Resonant atoms and molecules on the rock-salt lattice at filling 2

Each site of the infinite rock-salt lattice (simple cubic, with A and B sites alternating) holds any number of atoms a and molecules b, with n = n_a + 2n_b. An A site (1/2 of all) has 6 neighbours, and a B site has 6 neighbours.
H = −Σ_⟨ij⟩ K_ij + Σ u_i, with K_ij = a_i†a_j + ½b_i†b_j + h.c. and u = 20n(n − 1) − 20n_b − 10(b†a² + h.c.), to which B sites add 16n.
Bound e, the lowest energy per site at mean density ⟨n⟩ = 2.

Bounds and percentage ranges are rounded outwards (lower ends down, upper ends up). Gaps and other percentages come from the printed numbers.

Anderson's bound writes H as a sum of overlapping cluster Hamiltonians h, each at least its lowest level. A chemical potential handles the density: replacing u by v = u − 30n shifts e by −60. Each h conserves N = Σ n, so small N can be diagonalized (levels at or near the minimum are rounded down, to certified floors). For the tail of large N, h is bounded by a sum of one-site floors, since ±K_ij ≤ n_i + n_j, and b†a² + h.c. ≤ 4n_b + ¼n_a(n_a − 1) gives u ≥ −(95/2)n + (35/2)n² before the shift on B.
A bond, from A to B, has h = −K₁₂ + (1/6)v₁ + (1/6)v₂. For N = 0…7 the lowest levels are 0, −5.333, −8.52, −10.557, −10.6188, −4.425, 4.367, 15.546. For whole n the floor is (35/12)n² − (167/12)n ≥ 10n − 49 on A and (35/12)n² − 11.25n ≥ 10n − 115/3 on B, so h ≥ 10N − 262/3, which is at least −7.3334 from N = 8 on. So e ≥ 60 + 3 × (−10.6188) ≥ 28.143.

Trial states bound e from above. The best Gutzwiller product of one-site states that was found has n = 2 on A, and n = 2 on B. On-site energy 28.6795 and hopping 0 give e ≤ 28.680. Products of clusters of 2 sites, holding 1/6 of the bonds, give 28.667. Those of 3 sites, holding 2/9 of the bonds, give 28.662. A pair gas starts from n = 2 everywhere, each site in its lowest state, with energy 28.679. Exciting a bond to the normalized first-order correction to its two sites costs Δ = 56.61, with matrix element τ = 1.228. Let ψ be the square root of a distribution that excites disjoint bonds with weight y² each, y = 0.022. As ψ ≥ 0 and no off-diagonal element of H is positive, other hops can be dropped, and a bond that is excited with probability w adds at most w(Δ − 2τ/y). The monomer–dimer recursion gives w ≥ 0.0004814. With 3 bonds per site that adds at most −0.079, so e ≤ 28.600.

In the table, a cluster's bonds first have equal weights within a class, each with its share of its ends. Then each u, n and bond gets its own weight. The chemical potential is optimized for every entry. Sectors up to the listed N are certified one by one, on symmetric states, which hold the lowest level by Perron–Frobenius. Gaps from the reweighted bounds to 28.600 are relative to T = 0.161, the size of the retained hopping energy in the pair gas.
clusters | sites | N ≤ | states in the largest sector | e ≥ (equal) | e ≥ (reweighted) | gap | seconds
bonds | 2 | 18 | 385 | 28.143 | 28.143 | 284% | 0.3
pairs of adjacent bonds | 3, 3 | 19 | 3709 | 28.329 | 28.391 | 130% | 5
4-rings | 4 | 16 | 7843 | 28.419 | 28.419 | 112% | 0.9

At the optimum the 4-site cluster has N = 8. Thus 28.419 ≤ e ≤ 28.600, and the Gutzwiller bound is too high by 49% to 163% of T.

With the hopping scaled by s, using reweighted 4-rings (the Gutzwiller bound stays at 28.68):
s | e ≥
1/4 | 28.664
1/2 | 28.617
3/4 | 28.537
5/4 | 28.257
3/2 | 28.040
2 | 27.363
As e is concave in s, the true hopping energy at s = 1 is at least (28.04 − 28.6)/0.5 = −1.12 and at most (28.6 − 28.664)/0.75 < −0.085.